Choosing moments to bound the energy of benzothiophene in the Pariser–Parr–Pople model

The molecule is C₈H₆S, with the SMILES c1ccc2sccc2c1. Its nine heavy atoms, numbered in that order, have one π orbital each, and the 10 bonds are 1–2–…–9, 1–9 and 4–8. The Hamiltonian is H = −t Σ hᵢⱼ + Σ εᵢnᵢ + U Σ nᵢ↑nᵢ↓ + Σ Vᵢⱼ(nᵢ − zᵢ)(nⱼ − zⱼ), where hᵢⱼ = Σσ (c†ᵢσ cⱼσ + h.c.) hops along a bond. Here t = 2.4 eV and U = 11.26 eV. The site energy εᵢ is −8 eV on sulfur 5, and 0 elsewhere. The core charge zᵢ is 2 on atom 5, and 1 elsewhere. The geometry is idealized as flat, with bonds of 1.4 Å and regular rings. The last sum has each pair of atoms once. At r Å apart, Vᵢⱼ is Ohno's form U/√(1 + (Ur/14.4)²) rounded to 0.01 eV, which at the shortest distances gives 7.59 eV at 1.40 Å, 5.54 eV at 2.265 Å and 5.25 eV at 2.425 Å.

E₀ is the lowest energy of this finite lattice model with 10 π electrons. Which of 10 families of constraints raise a lower bound on it most cheaply?

Bounds are rounded outwards (lower ones down, upper ones up), and in the table of candidates, shares between 1.5% and 2% are rounded down. Unless stated otherwise, gaps and percentages come from the printed numbers.

The Hückel levels are −9.406, −4.821, −3.292, −2.198, −1.511, 1.952, 2.624, 3.493 and 5.160 eV, so 10 free electrons close a shell below a gap of 3.463 eV, at a total of −42.46 eV. With the interaction, the best determinant found gives E₀ ≤ −25.857 eV, and a Lanczos vector of spin 0 over 15,876 determinants gives E₀ ≤ −26.992 eV. Their difference, 1.135 eV, serves as the correlation energy.

A ground state makes the matrix ⟨A†B⟩ positive semidefinite for A, B in any list of operators, and has ⟨A†(Σnᵢ − 10)⟩ = 0, so the least ⟨H⟩ under these conditions is a lower bound. The first list has 1, cᵢσ, nᵢ, nᵢ↑nᵢ↓, cᵢ↑cᵢ↓, the spins Sᵢ and their adjoints. Averaging over spin rotations leaves 270 unknown moments, and the bound is −33.998 eV. No state has the optimal moments found. They make atom 1 empty, single and double with probabilities p₀ = 0.000, p₁ = 0.983 and p₂ = 0.017, for which Cauchy–Schwarz limits √(⟨h₁₂⟩² + ⟨h₁₉⟩²) to √(8p₁)(√p₀ + √p₂) = 0.37, yet they have √(1.182² + 1.463²) = 1.88.

At atom 4 the equations of motion are
  [c₄↑, H] = −2.4c₃↑ − 2.4c₅↑ − 2.4c₈↑ + 11.26n₄↓c₄↑ + φc₄↑,
  [n₄↓c₄↑, H] = 11.26n₄↓c₄↑ + φn₄↓c₄↑ − 2.4(n₄↓c₃↑ − S⁻₄c₃↓ + c†₃↓c₄↑c₄↓) − 2.4(n₄↓c₅↑ − S⁻₄c₅↓ + c†₅↓c₄↑c₄↓) − 2.4(n₄↓c₈↑ − S⁻₄c₈↓ + c†₈↓c₄↑c₄↓),
where φ = 7.59(n₃ − 1) + 7.59(n₅ − 2) + 7.59(n₈ − 1) + 5.54(n₆ − 1) + … is the potential of the other atoms.
They suggest some of these 10 candidates, each taken together with adjoints, spin-rotated images and i ↔ j:
- Hubbard operators: nᵢ↓cᵢ↑ on the 9 atoms
- bond hops: c†ᵢσ cⱼσ′ on the 10 bonds
- spin-dressed electrons: Sᶻᵢcⱼ↑ + S⁻ᵢcⱼ↓ on the 10 bonds
- charge-dressed electrons: nᵢcⱼ↑ on the 10 bonds
- pair-dressed holes: c†ⱼ↓cᵢ↑cᵢ↓ on the 10 bonds
- assisted hops: Σσ (nᵢ,−σ − ½)c†ᵢσ cⱼσ on the 10 bonds
- distant charge dressings: nᵢcₖ↑ on the 13 pairs i, k two bonds apart
- distant pairs: cᵢσ cₖσ′ on the 13 pairs i, k two bonds apart
- two-site density matrices: ρ ⪰ 0 on the 10 bonds
- stationarity conditions: ⟨[H, A†B]⟩ = 0, true of any eigenstate, for A and B of the form cᵢ↑ or nᵢ↓cᵢ↑

Each round tries every candidate left. The table gives the share of the remaining gap that it closes, and in brackets the moments that it adds. Of those that close at least 2% and a third of the round's largest share, the best per added moment is kept. A row ends when its family is kept, and too large means over 3500 moments. Nothing tried in round 6 reaches 2%, so we stop there. Figures for sets whose bounds aren't printed use unrounded values.

candidate | round 1 | round 2 | round 3 | round 4 | round 5 | round 6
Hubbard operators | 45% (108)
bond hops | 78% (397) | 66% (377)
spin-dressed electrons | 0% (337) | 3% (447) | 11% (408) | 27% (677)
charge-dressed electrons | 30% (337) | 63% (447) | 36% (408)
pair-dressed holes | 24% (314) | 1% (434) | 10% (408) | 14% (703) | 19% (959) | too large
assisted hops | 23% (709) | 5% (666) | 10% (935) | 19% (844) | 8% (818) | too large
distant charge dressings | 8% (494) | 40% (613) | 13% (553) | 23% (769) | 35% (1090)
distant pairs | <0.1% (273) | 0% (247) | 1% (184) | 1% (184) | 0.1% (184) | 0.1% (162)
two-site density matrices | 22% (30) | 8% (0) | 1% (0) | 0.5% (0) | 0.4% (0) | 0.3% (0)
stationarity conditions | 0% (144) | 0% (144) | 0.1% (134) | 0.1% (134) | 0.1% (134) | 1.5% (113)

round | added | moments | largest block | seconds for the kept set | E₀ ≥ | gap/correlation energy
1 | Hubbard operators | 378 | 18 | 0.1 | −30.818 | 337%
2 | bond hops | 755 | 38 | 0.7 | −28.292 | 115%
3 | charge-dressed electrons | 1163 | 38 | 1.5 | −27.823 | 73%
4 | spin-dressed electrons | 1840 | 58 | 5.7 | −27.597 | 53%
5 | distant charge dressings | 2930 | 84 | 21 | −27.386 | 35%

The distant charge dressings work together with the Hubbard operators: they raise the bound by 0.562 eV in round 1, but by 1.527 eV in round 2. Once the bond hops are in, the gain from charge-dressed electrons falls from 2.408 eV to 0.469 eV. Leaving one family out of the final set multiplies its gap by 2.3 (Hubbard operators), 1.04 (bond hops), 2.4 (charge-dressed electrons), 1.62 (spin-dressed electrons) and 1.54 (distant charge dressings).

Here are some uncertified moments of the optima found, beside the trial state's. Some spin correlations are left out.

moment | round 1 | round 2 | round 5 | trial state
⟨n₁⟩ | 1.031 | 1.033 | 1.035 | 1.034
⟨n₂⟩ | 1.021 | 1.022 | 1.018 | 1.014
⟨n₃⟩ | 1.061 | 1.066 | 1.055 | 1.049
⟨n₄⟩ | 1.182 | 1.186 | 1.191 | 1.192
⟨n₅⟩ | 1.317 | 1.303 | 1.319 | 1.332
⟨n₁↑n₁↓⟩ | 0.221 | 0.198 | 0.208 | 0.217
⟨n₂↑n₂↓⟩ | 0.217 | 0.194 | 0.199 | 0.207
⟨n₃↑n₃↓⟩ | 0.225 | 0.211 | 0.215 | 0.220
⟨n₄↑n₄↓⟩ | 0.328 | 0.317 | 0.324 | 0.329
⟨n₅↑n₅↓⟩ | 0.387 | 0.368 | 0.392 | 0.410
⟨h₁₂⟩ | 1.198 | 1.142 | 1.115 | 1.092
⟨h₁₉⟩ | 1.414 | 1.372 | 1.396 | 1.452
⟨h₂₃⟩ | 1.419 | 1.376 | 1.401 | 1.458
⟨h₃₄⟩ | 1.064 | 1.056 | 1.006 | 0.969
⟨h₄₅⟩ | 1.086 | 1.090 | 1.073 | 1.079
⟨S₁·S₂⟩ | – | – | −0.185 | −0.163
⟨S₁·S₉⟩ | – | – | −0.282 | −0.288
⟨S₂·S₃⟩ | – | – | −0.282 | −0.290
⟨S₃·S₄⟩ | – | – | −0.138 | −0.121

The mean occupations per one-electron orbital, each rounded on its own, are:

level | round 1 | round 2 | round 5 | trial state
−9.406 | 1.790 | 1.774 | 1.782 | 1.792
−4.821 | 1.973 | 1.966 | 1.956 | 1.964
−3.292 | 1.983 | 1.970 | 1.961 | 1.965
−2.198 | 1.953 | 1.917 | 1.907 | 1.919
−1.511 | 1.942 | 1.906 | 1.893 | 1.912
1.952 | 0.160 | 0.190 | 0.209 | 0.182
2.624 | 0.132 | 0.192 | 0.181 | 0.162
3.493 | 0.054 | 0.074 | 0.080 | 0.071
5.160 | 0.014 | 0.011 | 0.030 | 0.032

With the multipliers checked in interval arithmetic, the families kept give −27.386 ≤ E₀ ≤ −26.992 eV.